Lower bounds from spin-reflection positivity for an acyclic C₁₂H₁₄ non-Kekulé diradical in the Pariser–Parr–Pople model

The molecule is C₁₂H₁₄, with the SMILES [CH2]C(=C)C=CC(=CC=C)C([CH2])=C. Its 12 carbons, numbered in that order, have one π orbital each, and the 11 bonds are 1–2–3, 4–5–6–7–8–9, 10–11, 2–4, 6–10 and 10–12. The Hamiltonian is H = −t Σ hᵢⱼ + U Σ nᵢ↑nᵢ↓ + Σ Vᵢⱼ(nᵢ − 1)(nⱼ − 1), where hᵢⱼ = Σσ (c†ᵢσ cⱼσ + h.c.) hops along a bond. Here t = 2.4 eV and U = 11.26 eV. The geometry is idealized as flat, with bonds of 1.4 Å and 120° angles; 1–2–4–5, 2–4–5–6, 4–5–6–7, 10–6–7–8, 5–6–10–11 and 6–7–8–9 are trans. The last sum has each pair of atoms once. At r Å apart, Vᵢⱼ is Ohno's form U/√(1 + (Ur/14.4)²) rounded to 0.01 eV, which at the shortest distances gives 7.59 eV at 1.40 Å, 5.25 eV at 2.425 Å and 4.68 eV at 2.80 Å.

E(M) is the lowest energy of this finite lattice model with 12 π electrons and Sᶻ = M, that is, with total spin at least M. We certify these energies and the spin gap.

Bounds are rounded outwards (lower ones down, upper ones up), unless marked ≈. Differences and percentages come from the printed numbers, and errors marked < are rounded up.

Atoms 1, 3, 4, 6, 8, 11 and 12 form one sublattice, against five in the other, and we start from half the difference, M = 1. Exchange particles and holes for the down spins, with a sign on one sublattice. A state becomes a 792×792 matrix W, indexed by the occupations a of seven up electrons and b of seven down holes. H acts as L(W) = TW + WT + D∘W, where T is the spinless hopping, ∘ multiplies entries, and D(a, b) = ½Σᵢⱼ Vᵢⱼ(aᵢ − bᵢ)(aⱼ − bⱼ) with Vᵢᵢ = 11.26 eV. Moving one electron from atom 1 to 2 costs D = 11.26 − 7.59 = 3.67 eV. The matrix V has no eigenvalue below 1.78 eV, so the cross term −a·Vb is minus a Gram matrix.

Replacing a Hermitian W by |W| can't raise that term and changes no other, so some lowest state has W₀ ⪰ 0 (Lieb). If W ≻ 0 and L(W) ⪰ eW, then E(1) tr(W₀W) = tr(W₀L(W)) ≥ e tr(W₀W). This matrix form of Barta's bound needs only 792×792 factorizations for 627,264 amplitudes. The Hückel levels are ±5.178, ±4.300, ±3.394, ±2.400, ±0.878 and 0 (twice) eV. W = 1 has L(W) = 2T, so the lowest seven give e ≈ 2×(−16.150) = −32.300 eV. The best determinant found gives −21.44761 eV and a converged Lanczos vector −22.80075 eV. Errors below are measured from the latter, as shares of the correlation energy between the two, 1.35314 eV.

The matrix exp(−βT) is a projected spin-density-wave state, and multiplying its entries by exp(−gD), a Jastrow factor, keeps it positive (β and g are in 1/eV). With tr W² = 1 and δ = 10⁻⁷ added to the diagonal, the largest e and the Rayleigh quotient bracket E(1) (a dash is below −100):

β | g = 0 | g = 0.02 | g = 0.05 | g = 0.07 | g = 0.1
0.3 | [−31.5, −20.3] | [−25.2, −20.1] | [−24.8, −19.5] | [−25.1, −19.0] | [−25.6, −18.1]
0.5 | [–, −21.4] | [−69, −21.6] | [−26.6, −21.7] | [−23.9, −21.6] | [−24.4, −21.2]
0.7 | [–, −21.2] | [–, −21.7] | [−39, −22.13] | [−26.2, −22.22] | [−24.2, −22.08]
1.5 | [–, −20.6] | [–, −21.3] | [−68, −22.07] | [−48, −22.36] | [−37, −22.52]
3 | [–, −20.3] | [–, −21.1] | [−90, −21.97] | [−83, −22.31] | [−75, −22.52]
10 | [–, −20.3] | [–, −21.0] | [–, −21.92] | [–, −22.26] | [–, −22.49]

The best lower bound here, at β = 0.5 and g = 0.07, errs by 81%, and the best upper bound, at β = 3 and g = 0.1, by 21%. The latter state's own lower bound is worse than that of W = 1. Lanczos vectors grown from W = 1 needn't be positive, so δ is tuned for their lower bounds.

steps | least eigenvalue of W | δ | E(1) ≥ | error | E(1) ≤ | error
4 | −0.03 | 0.1 | −27.40 | 340% | −18.377 | 327%
8 | −0.009 | 0.03 | −24.32 | 112% | −22.095 | 52%
12 | −0.02 | 0.1 | −26.71 | 289% | −22.581 | 16%
16 | −0.007 | 0.1 | −27.47 | 345% | −22.768 | 2.4%
24 | −7×10⁻⁴ | 0.01 | −25.29 | 184% | −22.79976 | 0.073%
32 | −5×10⁻⁵ | 0.001 | −23.95 | 85% | −22.80073 | 0.0015%
48 | −9×10⁻⁷ | 10⁻⁵ | −22.813 | 0.91% | −22.80075 | <0.0008%

After 120 Lanczos steps, W's eigenvalues begin 0.893, 0.245, 0.178, 0.171 and 0.157, and 17 of the 792 are below 10⁻⁷. With δ = 10⁻⁹ it proves −22.80076 ≤ E(1) ≤ −22.80075 eV, in 11 s. Other sectors go the same way.

M | size of W | free electrons | E(M) ≥ | E(M) ≤ | E(M) − E(M − 1)
0 | 924 | −32.300 | −22.8008 | −22.8007 | –
1 | 792 | −32.300 | −22.8008 | −22.8007 | [−0.0001, 0.0001]
2 | 495 | −30.544 | −21.6231 | −21.6230 | [1.1776, 1.1778]
3 | 220 | −25.744 | −18.0505 | −18.0504 | [3.5725, 3.5727]
4 | 66 | −18.956 | −13.2689 | −13.2688 | [4.7815, 4.7817]
5 | 12 | −10.356 | −7.0707 | −7.0706 | [6.1981, 6.1983]
6 | 1 | 0.000 | 0.0000 | 0.0000 | [7.0706, 7.0707]

So E(1) belongs to a triplet, no state lies more than 0.0001 eV below it, and the lowest state of higher spin is 1.1776 to 1.1778 eV above it, against 1.756 eV for free electrons.